Temple and Schur bounds for Mn₂Cr₂ as a square

Sites 1, 3 are Mn²⁺ (s = 5/2); sites 2, 4 are Cr³⁺ (s = 3/2). H = Σ J Sᵢ·Sⱼ over 4 bonds (model values, cm⁻¹):
J = 4 on 1–2, 1–4, 3–4
J = 3 on 2–3
Bound E(S), the lowest energy of total spin S, and find the ground state's spin.

Bounds are rounded outwards (lower ones down, upper ones up), and the squared elements w and the terms of Schur's sum are rounded up. Errors and differences come from the printed numbers.

With S(…) summing spins, H is H₀ = 4 S(1,3)·S(2,4) plus V = −S₂·S₃. If S(1,3) and S(2,4) have spins a and b, H₀ has Kambe's levels ε = −2 a(a+1) − 2 b(b+1) + 2 S(S+1). Also −S₂·S₃ ≥ −(3/2)×(5/2) = −3.75.

By Weyl, a sector's nth level is at least its nth ε − 3.75; ρ is this bound for n = 2. Its first Kambe state has ⟨H⟩ = η ≥ E, where each bond of V adds J × projection factors × the dot product of the groups it joins. V's squared elements w to other states follow from 6j symbols, and only nonzero ones are listed. Temple gives E ≥ η − Σw/(ρ − η) if η < ρ. The Schur complement gives E ≥ L if L < ρ and Σ w/(ε − 3.75 − L) ≤ η − L.

S = 2, 14 multiplets: (a, b) = (5, 3) at ε = −72, (4, 3) at −52, (4, 2) at −40, (3, 3) at −36, …
  η = −72 − 1×(1/2)×(1/2)×(−18) = −67.5, and ρ = −55.75.
  To (4, 3) at −52: w < 0.45834
  To (4, 2) at −40: w < 1.1459
  Temple: E ≥ −67.5 − 1.60424/11.75 ≥ −67.6366.
  Schur: L = −67.5868 works, as 0.45834/11.8368 + 1.1459/23.8368 ≤ 0.038722 + 0.048073 = 0.086795 ≤ 0.0868.

S = 1, 10 multiplets: (a, b) = (4, 3) at ε = −60, (3, 3) at −44, (2, 3) at −32, (3, 2) at −32, …
  η = −60 − 1×(1/2)×(1/2)×(−15) = −56.25, and ρ = −47.75.
  To (3, 3) at −44: w < 0.5358
  To (3, 2) at −32: w < 2.143
  Temple: E ≥ −56.25 − 2.6788/8.5 ≥ −56.5652.
  Schur: L = −56.4156 works, as 0.5358/8.6656 + 2.143/20.6656 ≤ 0.06184 + 0.1037 = 0.16554 ≤ 0.1656.

S = 3, 15 multiplets: (a, b) = (5, 3) at ε = −60, (5, 2) at −48, (4, 3) at −40, (4, 2) at −28, …
  η = −60 − 1×(1/2)×(1/2)×(−15) = −56.25, and ρ = −51.75.
  To (5, 2) at −48: w = 9/8 = 1.125
  To (4, 3) at −40: w < 1.042
  To (4, 2) at −28: w < 0.9167
  Temple: E ≥ −56.25 − 3.0837/4.5 ≥ −56.9353.
  Schur: L = −56.6 works, as 1.125/4.85 + 1.042/12.85 + 0.9167/24.85 ≤ 0.23196 + 0.08109 + 0.03689 = 0.34994 ≤ 0.35.

Diagonalization certifies −67.564861 ≤ E(2) ≤ −67.564860. Errors from that upper end, relative to η − E ≈ −67.5 + 67.56486 = 0.06486, with Schur and Ritz keeping the lowest Kambe states exactly:
  Weyl: ≥ −75.75 (12620%)
  Temple: ≥ −67.6366 (111%)
  1 state: ≥ −67.5868 (34%), ≤ −67.5 (100%)
  2 states: ≥ −67.5753 (16%), ≤ −67.5244 (62%)
  3 states: ≥ −67.564890 (0.046%), ≤ −67.56456 (0.46%)
  6 states: ≥ −67.564871 (0.017%), ≤ −67.564767 (0.14%)
With the true second level, about −48.954, in place of ρ, Temple's formula would give −67.5 − 1.60424/18.546 ≈ −67.5865, an error of 33%.

For other spins Weyl gives E(0) ≥ −51.75 from (3, 3), E(4) ≥ −47.75 from (5, 3), E(5) ≥ −27.75 from (5, 3), and no less for the rest. So S = 2 is lowest, by between −56.6 + 67.56486 = 10.96486 and −56.25 + 67.564861 = 11.314861 cm⁻¹.